Is there a gap in a chain of 3 species with biased exchange?

Each site of an infinite chain has the states |0⟩, |1⟩, |2⟩, and H = Σhᵢ, where hᵢ acts on 2 consecutive sites as 2P₁ + 3P₂ + P₃, with orthogonal projectors on
P₁: |01⟩ − 3|10⟩
P₂: |02⟩ − 2|20⟩
P₃: |12⟩ − 4|21⟩
Bound Δ, the infimum of the positive spectrum over all finite defects and domain walls between zero-energy states.

All bounds are rounded outwards (lower ones down, upper ones up). The percentage width comes from the printed bounds, as does the percentage after “at least”, which is rounded down.

The moves conserve the counts N(1) and N(2). Up to period 3, the repeating patterns on which no term acts are 0, 1 and 2.

Upper bounds. H maps a finite defect in such patterns only to other shapes and positions of it, and any positive level among these is at least Δ (z is the Bloch phase per step, tried at ±1). A search of hundreds of defects for low levels gave these examples:
- …000 1 000… only hops, in steps of 1. On it 5H = 10 − 3z − 3z⁻¹. At z = 1 this is 4/5.
- …000 2 000… only hops, in steps of 1. On it 5H = 15 − 6z − 6z⁻¹. At z = 1 this is 3/5.
- …111 2 111… only hops, in steps of 1. On it 17H = 17 − 4z − 4z⁻¹. At z = 1 this is 9/17.
- …000 200010 111… reaches more than 1000 shapes. Keeping 3, 10, 40, 200, 1000 of them, always adding the narrowest neighbour (widths up to 6, 6, 6, 7, 9), and minimizing ⟨H²⟩/⟨H⟩, which ignores zero modes, gives Δ ≤ 4.01, 0.765, 0.542, 0.506, 0.4959.

On 3 sites, h₁+h₂ splits the strings on which it acts into connected classes:
001 010 100 (and 1 more with this spectrum): [[1,−3,0], [−3,10,−3], [0,−3,9]]/5, eigenvalues 0, 7/5, 13/5
002 020 200 (and 1 more with this spectrum): [[3,−6,0], [−6,15,−6], [0,−6,12]]/5, eigenvalues 0, 9/5, 21/5
012 021 102 120 201 210: [[22,−20,−51,0,0,0], [−20,131,0,0,−102,0], [−51,0,204,−102,0,0], [0,0,−102,209,0,−20], [0,−102,0,0,221,−51], [0,0,0,−20,−51,233]]/85, eigenvalues 0, 0.749, 1.36, 2.53, 3.59, …
112 121 211 (and 1 more with this spectrum): [[1,−4,0], [−4,17,−4], [0,−4,16]]/17, eigenvalues 0, 13/17, 21/17

A short certificate, checked exactly, is M = {h₁,h₂} + ΣᵢΣ_P aᵢ(P) g(P) Pᵢ ≥ 0, where h = Σg(P) P:
projector | g | a₁, a₂ | g − Σa
P₁ | 2 | 1.2, 0.32 | 0.48
P₂ | 3 | 1.6, 0.92 | 0.48
P₃ | 1 | 0.15, 0.37 | 0.48
The anticommutators have total weight 1 at distance 1, as in H², and farther terms commute and have products ≥ 0. So the translates of M add up to at most H² − 0.48H, and Δ ≥ 0.48.

Lower bounds. Let εₘ be the least nonzero level of m consecutive terms with open ends. Terms more than 1 apart commute, so their products are ≥ 0, and ‖h‖ ≤ 3. Squaring the block and adding its translates, as Knabe did, then gives Δ ≥ (mεₘ − 3)/(m − 1). Gosset and Mozgunov's weights j(m + 1 − j) on the terms give (28/27)(ε₆ − 9/28) at m = 6. More flexibly, a semidefinite program makes Σᵢⱼhᵢhⱼ/(m − |i − j|) − γΣhᵢ/m + Y⊗1 − 1⊗Y ≥ 0 on the block, where Y acts on the excited states of m − 1 terms, within each class of strings that they connect. Over all translates Y cancels and only distant products are missing, so H² ≥ γH and Δ ≥ γ.
m | largest matrix | εₘ ≥ | in the class of | Knabe | Gosset–Mozgunov | unknowns in Y | γ | seconds
2 | 6 | 0.7490 | 012 | none | none | 3 | 0.4920 | 0.03
3 | 12 | 0.6231 | 0112 | none | none | 33 | 0.4922 | 0.07
4 | 30 | 0.5689 | 00112 | none | none | 279 | 0.4922 | 0.2
5 | 90 | 0.5395 | 001112 | none | 0.121 | 2205 | 0.4922 | 4
6 | 210 | 0.5213 | 0001112 | 0.0255 | 0.207 | – | not run | 0.2

What mattered at m = 4. Each version of that inequality is limited by a worst block state (uncertified), whose products at distance 0, 1, … add up to about the best γ, in units of its energy. With Y = 0 it has 7, 21, 29, 43% of its energy on successive terms, whereas Y forces equal shares.
version | % of its energy in the leading parts of h | products by distance | γ
Y = 0 | P₂: 51, P₃: 49, the rest: <1 | 2.023, −1.769, 0.0002, ≈0 | 0.254
no products beyond distance 1 | P₃: 79, P₂: 20, P₁: 1 | 1.405, −0.913 | 0.4922
full | P₃: 79, P₂: 20, P₁: 1 | 1.405, −0.913, ≈0, ≈0 | 0.4922

So 0.4922 ≤ Δ ≤ 0.4959, a width of 0.75% of the upper bound. The level ε₆ exceeds Δ by at least 5.1%.